Intensity-dependent Rabi model with a Stark term and a Kerr term: fifth level of a sector

A doublet (σz = ±1, σ₊ = σ₋† = |↑⟩⟨↓|) couples to an untruncated oscillator a. In units of a's quantum,
H = a†a + σz − 0.1σz a†a + 0.25a†²a² + 0.6(a√(a†a) + √(a†a)a†)(σ₊ + σ₋).
Enclose the fifth-lowest eigenvalue E among the states that H connects to |0,↓⟩ (no quanta).

Bounds are rounded outwards (lower ones down, upper ones up). Gaps come from the printed numbers.

a√(a†a)σ₊ annihilates |0,↓⟩, and √(a†a)a†σ₊ and √(a†a)a†σ₋ alternately generate |0,↓⟩, |1,↑⟩, |2,↓⟩, |3,↑⟩, |4,↓⟩, …. In this chain d(n) = ⟨n|H|n⟩ and β(n) = ⟨n−1|H|n⟩², counting sites from 0.
|2j,↓⟩: d(2j) = 2j − 1 + 0.1(2j) + 0.25(2j)(2j−1) = j² + 1.7j − 1, β(2j) = 0.36(2j)².
|2j+1,↑⟩: d(2j+1) = (2j+1) + 1 − 0.1(2j+1) + 0.25(2j+1)(2j) = j² + 2.3j + 1.9, β(2j+1) = 0.36(2j+1)².
Thus d = −1, 1.9, 1.7, 5.2, 6.4, 10.5, 13.1, 17.8, … and β = 0, 0.36, 1.44, 3.24, 5.76, 9, 12.96, 17.64, ….

For any weight q > 0, a link can lower the energy by at most qψ(n)² + (β/q)ψ(n−1)², by a completed square. So H ≥ diag R, with R(n) = d(n) − q(n) − β(n+1)/q(n+1) and q(0) = 0. For the tail, q(2j) = 0.6(2j) and q(2j+1) = 0.9(2j+1) give
R(2j) = j² + 1.7j − 1 − 0.6(2j) − 0.4(2j+1) = j² − 0.3j − 1.4,
R(2j+1) = j² + 2.3j + 1.9 − 0.9(2j+1) − 0.6(2j+2) = j² − 0.7j − 0.2.
Beyond site 10, R(n) ≥ R(11) = 21.3 ≥ x = 6.598, so there the pivots of H − x, eliminated inwards by p(n) = d(n) − x − β(n+1)/p(n+1), are at least q(n). From q(11) = 9.9, rounding down:
p(10): 25.902 − 43.56/9.9 → 21.502
p(9): 20.502 − 36/21.502 → 18.827
p(8): 15.202 − 29.16/18.827 → 13.653
p(7): 11.202 − 23.04/13.653 → 9.514
p(6): 6.502 − 17.64/9.514 → 4.647
p(5): 3.902 − 12.96/4.647 → 1.113
p(4): −0.198 − 9/1.113 → −8.285
p(3): −1.398 + 5.76/8.285 → −0.703
p(2): −4.898 + 3.24/0.703 → −0.29
p(1): −4.698 + 1.44/0.29 → 0.267
p(0): −7.598 − 0.36/0.267 → −8.947
With four negative pivots, Sylvester's law of inertia allows at most four levels below x, so E ≥ 6.598.

Cutting the chain after site 10 can only raise each level (Ritz). At x = 6.601, rounding up:
p(10): 25.899 → 25.899
p(9): 20.499 − 36/25.899 → 19.109
p(8): 15.199 − 29.16/19.109 → 13.674
p(7): 11.199 − 23.04/13.674 → 9.515
p(6): 6.499 − 17.64/9.515 → 4.646
p(5): 3.899 − 12.96/4.646 → 1.11
p(4): −0.201 − 9/1.11 → −8.309
p(3): −1.401 + 5.76/8.309 → −0.707
p(2): −4.901 + 3.24/0.707 → −0.318
p(1): −4.701 + 1.44/0.318 → −0.172
p(0): −7.601 + 0.36/0.172 → −5.507
Five are negative, so E < 6.601.

Likewise, with more digits and enough sites to converge, for levels 1 to 6:
level | uncoupled | lower | upper
1 | −1 | −1.1493 | −1.1492
2 | 1.7 | 0.1698 | 0.1699
3 | 1.9 | 2.3169 | 2.3170
4 | 5.2 | 3.5666 | 3.5667
5 | 6.4 | 6.5997 | 6.5998
6 | 10.5 | 9.1136 | 9.1137
Levels 3 and 4 stay at least 1.24 apart.

Levels 4 to 6 have the mean spacing D ≈ 2.77. Each row is a separate certificate, whose pivots keep more digits than the worked ones.
last site kept | lower (pivots) | upper (chain cut there) | gap/D | time
4 | 2.40 (tail) | 8.48 | 2.2 | 4 ms
5 | 6.32 | 7.34 | 0.37 | 4 ms
7 | 6.44 | 6.65 | 0.076 | 4 ms
9 | 6.5978 | 6.6002 | 8.7e-4 | 4 ms
11 | 6.5997287 | 6.5997363 | 2.7e-6 | 5 ms
13 | 6.599735111 | 6.599735122 | 4.0e-9 | 4 ms
(tail): set by the least R further out.

The uncertified eigenvector's largest weights are 43% on |3,↑⟩, 26% on |5,↑⟩ and 16% on |6,↓⟩, with ⟨a†a⟩ ≈ 4.11 and ⟨σz⟩ ≈ 0.469.